An angle-dependent inverse-square term in three dimensions

(a) In polar coordinates in three dimensions, let K = −∇² + 16r² + V(θ)/r² with V = 1 + cos θ (ħ²/2m = 1). Decide whether K is bounded below, and if so enclose its lowest energy E₀.
(b) As in (a), with V = 1 + 2 cos θ.
(c) As in (a), with V = 11 + 16 cos θ.

Bounds are rounded outwards (lower ones down, upper ones up). Gaps and percentages come from the rounded numbers as printed.

(a) Let Λ be the lowest level of the angular operator H = L² + V. The radial problem has Λ/r², so by Hardy's inequality K is bounded below if Λ > −1/4, and not if Λ < −1/4. The ground state of H has no node, so work among functions of θ alone. The angular Laplacian is Δψ = ψ″ + ψ′ cot θ, with weight sin θ. With c = cos θ ∈ [−1, 1], V = c + 1.

For real W(θ), integrating ‖ψ′ + Wψ‖² by parts gives H = A†A + U, with A = d/dθ + W and U = V + div W − W², where div W = W′ + W cot θ. As A†A ≥ 0, Λ ≥ inf U, and a number lies under U if the difference can be written with no negative term. With W = a sin θ, U = a²c² + (2a + 1)c + 1 − a², and inf U is largest near a = −0.431. For W = −(5/12) sin θ,
  div W = −5c/6 and W² = 25/144 − 25c²/144
  U = 25c²/144 + c/6 + 119/144
  U − 157/200 = 25c²/144 + c/6 + 149/3600 = (25/144)(c + 12/25)² + 1/720 ≥ 0
so Λ ≥ 157/200 = 0.785.

Take ψ = 1 − c/2, so that ψ′ = (1/2) sin θ. Averaging over the normalized measure, ⟨cⁿ⁺²⟩/⟨cⁿ⟩ = (n + 1)/(n + 3) and odd moments vanish, so ⟨c²⟩ = 1/3. Then
  norm = ⟨c²/4 − c + 1⟩ = 1/12 + 1 = 13/12
  kinetic = ⟨−c²/4 + 1/4⟩ = −1/12 + 1/4 = 1/6
  potential = ⟨c³/4 − 3c²/4 + 1⟩ = −1/4 + 1 = 3/4
and Λ ≤ (1/6 + 3/4)/(13/12) = 11/13 < 0.847.

So K is bounded below. Its Friedrichs extension has E₀ = 8(1 + √(Λ + 1/4)), which increases with Λ: E₀ ≥ 8(1 + √(207/200)) = 8 + 6√46/5 > 16.138 and E₀ ≤ 8(1 + √(57/52)) = 8 + 4√741/13 < 16.376.

So 16.138 ≤ E₀ ≤ 16.376, a gap of 1.5% of E₀ itself. Numerically (uncertified) E₀ ≈ 16.3612. On the same scale the lower bound misses it by 1.4%, and the upper by 0.090%.

(b) With c = cos θ ∈ [−1, 1], V = 2c + 1.

With W = (bc + a) sin θ, U = b²c⁴ + 2abc³ + (a² − b² + 3b)c² + (−2ab + 2a + 2)c − a² − b + 1, and inf U is largest near a = −0.843 and b = −0.135. For W = (−23c/160 − 17/20) sin θ,
  div W = −69c²/160 − 17c/10 + 23/160 and W² = −529c⁴/25600 − 391c³/1600 − 17967c²/25600 + 391c/1600 + 289/400
  U = 529c⁴/25600 + 391c³/1600 + 6927c²/25600 + 89c/1600 + 337/800
  U − 33/80 = (c + 1)[(225/3584)(c + 28/75)² + c²(529c/25600 + 28839/179200)] ≥ 0
so Λ ≥ 33/80 = 0.4125.

Take ψ = 1 − 7c/8 + c²/4, so that ψ′ = (7/8 − c/2) sin θ. Averaging over the normalized measure, ⟨cⁿ⁺²⟩/⟨cⁿ⟩ = (n + 1)/(n + 3) and odd moments vanish, so ⟨c²⟩ = 1/3 and ⟨c⁴⟩ = 1/5. Then
  norm = ⟨c⁴/16 − 7c³/16 + 81c²/64 − 7c/4 + 1⟩ = 1/80 + 27/64 + 1 = 459/320
  kinetic = ⟨−c⁴/4 + 7c³/8 − 33c²/64 − 7c/8 + 49/64⟩ = −1/20 − 11/64 + 49/64 = 87/160
  potential = ⟨c⁵/8 − 13c⁴/16 + 67c³/32 − 143c²/64 + c/4 + 1⟩ = −13/80 − 143/192 + 1 = 89/960
and Λ ≤ (87/160 + 89/960)/(459/320) = 611/1377 < 0.4438.

So K is bounded below. Its Friedrichs extension has E₀ = 8(1 + √(Λ + 1/4)), which increases with Λ: E₀ ≥ 8(1 + √(53/80)) = 8 + 2√265/5 > 14.5115 and E₀ ≤ 8(1 + √(3821/5508)) = 8 + 4√64957/153 < 14.6632.

So 14.5115 ≤ E₀ ≤ 14.6632, a gap of 1.0% of E₀ itself. Numerically (uncertified) E₀ ≈ 14.65836. On the same scale the lower bound misses it by 1.0%, and the upper by 0.033%.

(c) With c = cos θ ∈ [−1, 1], V = 16c + 11.

With W = (bc + a) sin θ, U = b²c⁴ + 2abc³ + (a² − b² + 3b)c² + (−2ab + 2a + 16)c − a² − b + 11, and inf U is largest near a = −3.18 and b = −0.623. For W = (−16c/25 − 16/5) sin θ,
  div W = −48c²/25 − 32c/5 + 16/25 and W² = −256c⁴/625 − 512c³/125 − 6144c²/625 + 512c/125 + 256/25
  U = 256c⁴/625 + 512c³/125 + 4944c²/625 + 688c/125 + 7/5
  U − 11/100 = (c + 5/8)²[(c + 1)(256c/625 + 1984/625) + 44/625] + (16/625)(c + 15/16)² ≥ 0
so Λ ≥ 11/100 = 0.11.

Take ψ = 1 − 6c + 6c², so that ψ′ = (6 − 12c) sin θ. Averaging over the normalized measure, ⟨cⁿ⁺²⟩/⟨cⁿ⟩ = (n + 1)/(n + 3) and odd moments vanish, so ⟨c²⟩ = 1/3 and ⟨c⁴⟩ = 1/5. Then
  norm = ⟨36c⁴ − 72c³ + 48c² − 12c + 1⟩ = 36/5 + 16 + 1 = 121/5
  kinetic = ⟨−144c⁴ + 144c³ + 108c² − 144c + 36⟩ = −144/5 + 36 + 36 = 216/5
  potential = ⟨576c⁵ − 756c⁴ − 24c³ + 336c² − 116c + 11⟩ = −756/5 + 112 + 11 = −141/5
and Λ ≤ (216/5 − 141/5)/(121/5) = 75/121 < 0.62.

So K is bounded below. Its Friedrichs extension has E₀ = 8(1 + √(Λ + 1/4)), which increases with Λ: E₀ ≥ 8(1 + √(9/25)) = 64/5 = 12.8 and E₀ ≤ 8(1 + √(421/484)) = 8 + 4√421/11 < 15.47.

So 12.80 ≤ E₀ ≤ 15.47, a gap of 21% of E₀ itself. Numerically (uncertified) E₀ ≈ 13.021. On the same scale the lower bound misses it by 1.7%, and the upper by 19%.